Temple's bound by hand for the lowest Pᵉ level of charges −3, −1, +6 with masses 8, 1, ∞

Particles 1, 2 and 3 have charges −3, −1, +6 and masses 8, 1, ∞, and move in continuous space. With ħ = 1,
H = p₁²/16 + p₂²/2 − 18/r₁ − 6/r₂ + 3/r₁₂,
where r₁ and r₂ are measured from particle 3.
The Pᵉ sector has L = 1 and even parity. It has no s orbitals, so its continuum starts at E∞ = −324, the 2p energy of the pair (1, 3). Enclose its lowest level E₁ with a single exponential, relative to the binding energy B = E∞ − E₁.

Bounds are rounded outwards (lower ones down, upper ones up). Gaps and the final percentages come from the printed numbers.

The next level. Removing the positive term 3/r₁₂ lowers the first levels to −328.5 (2p2p), −326 (2p3p), −325.125 (2p4p) and −324.72 (2p5p). On 2p2p, 2p3p and 2p4p, r₁₂ has the matrix D ≈ [0.83420, −0.29470, −0.12327; −0.29470, 2.0837, −0.62676; −0.12327, −0.62676, 3.8336], and by Cauchy–Schwarz 1/r₁₂ is at least the operator that is D⁻¹ on them and 0 elsewhere (Bazley's projection). Adding 3D⁻¹ to their energies gives [−324.6548, 0.6111, 0.2235; 0.6111, −324.3887, 0.2831; 0.2235, 0.2831, −324.2890], with eigenvalues −325.1472, −324.5033 and −323.6820. 2p5p and the higher states stay put, so, rounding down, E₂ ≥ −324.72. With no level in between, (H − E₁)(H + 324.72) ≥ 0, which is Temple's E₁ ≥ ⟨H⟩ − σ²/(−324.72 − ⟨H⟩) for a state with ⟨H⟩ < −324.72 and variance σ².

An uncorrelated function. Take φ = A exp(−72r₁ − 1.4r₂), with wⱼ = xⱼ + iyⱼ, A = w₁z₂ − z₁w₂ and θᵢ the angle at particle i:
Hφ/φ = −324.98 − 3.2/r₂ + 3/r₁₂.
Here ⟨1/r₂⟩ = 0.7 and ⟨1/r₁₂⟩ ≈ 0.6997359, so ⟨H⟩ ≈ −324.980000 − 2.240000 + 2.099208 = −325.120792, which rounds up to −325.1207. Also ⟨1/r₁₂²⟩ ≈ 0.6525988, ⟨1/r₂²⟩ = 49/75 and ⟨1/(r₂r₁₂)⟩ ≈ 0.6526327. The covariances of 1/r₂ and 1/r₁₂ are
[0.1633333, 0.1628176; 0.1628176, 0.1629685].
Weighted by the coefficients in Hφ/φ, the diagonal gives 1.67253 + 1.46672 and the cross terms −3.12610, so σ² ≈ 0.0132. Subtracting 0.0132/0.4007 gives −325.1537 ≤ E₁ ≤ −325.1207.

For scale, a separate calculation with 111 Hylleraas terms gives −325.1260076 ≤ E₁ ≤ −325.1260052, whose upper end gives B ≈ 1.13. These are several choices of exp(−αr₁ − βr₂ + γr₁₂), some tuned on a coarse grid:
choice | α, β, γ | E₁ ≤ | σ² | E₁ ≥ | gap/B
hydrogenic | 72, 3, 0 | −324.0077 | 6.68 | none, as ⟨H⟩ > −324.72 | –
tuned for ⟨H⟩ at γ = 0 | 72, 1.6, 0 | −325.12118 | 0.0176 | −325.1651 | 0.039
tuned for Temple at γ = 0 | 72, 1.4, 0 | −325.1207 | 0.0132 | −325.1537 | 0.029
tuned for ⟨H⟩ | 72, 1.4, −0.1 | −325.1252 | 0.201 | −325.622 | 0.44
tuned for Temple | 72, 1.4, 0 | −325.1207 | 0.0132 | −325.1537 | 0.029
exact cusps | 72, 3, 4/3 | −325.0024 | 28.7 | −427 | 90

One more term, ψ = (1 + t f) A exp(−72r₁ − 1.4r₂), with t chosen for the lower bound:
f | t | E₁ ≤ | σ² | E₁ ≥ | gap/B
r₁₂ | 0.0054 | −325.1202 | 0.0129 | −325.1525 | 0.029
r₂ | −0.08 | −325.1259 | 0.00792 | −325.1455 | 0.017
r₂² | −0.017 | −325.1246 | 0.0110 | −325.1518 | 0.024
(r₁₂ − r₂) | 0.0077 | −325.1207 | 0.0122 | −325.1512 | 0.027
The table leaves out f = r₁₂², r₁r₂ cos θ₃, (r₁ − r₂)², r₁r₂ and r₁, each of which removes under 3% of the lower bound's error. For f = r₂, in Lehmann's form, E₁ ≥ −324.72 + ‖(H + 324.72)ψ‖²/⟨ψ|H + 324.72|ψ⟩ ≈ −324.72 − (0.1738 + 0.6482t + 0.8815t²)/(0.4008 + 1.330t + 0.8526t²), which at t = −0.08 is at least −325.1455.

Measured from −325.1260052, that function's upper bound is 0.0093% of B higher and its lower bound 1.7% lower, against 300% without repulsion. Bazley's small matrix itself gives E₁ ≥ −325.148, which is 1.9% lower.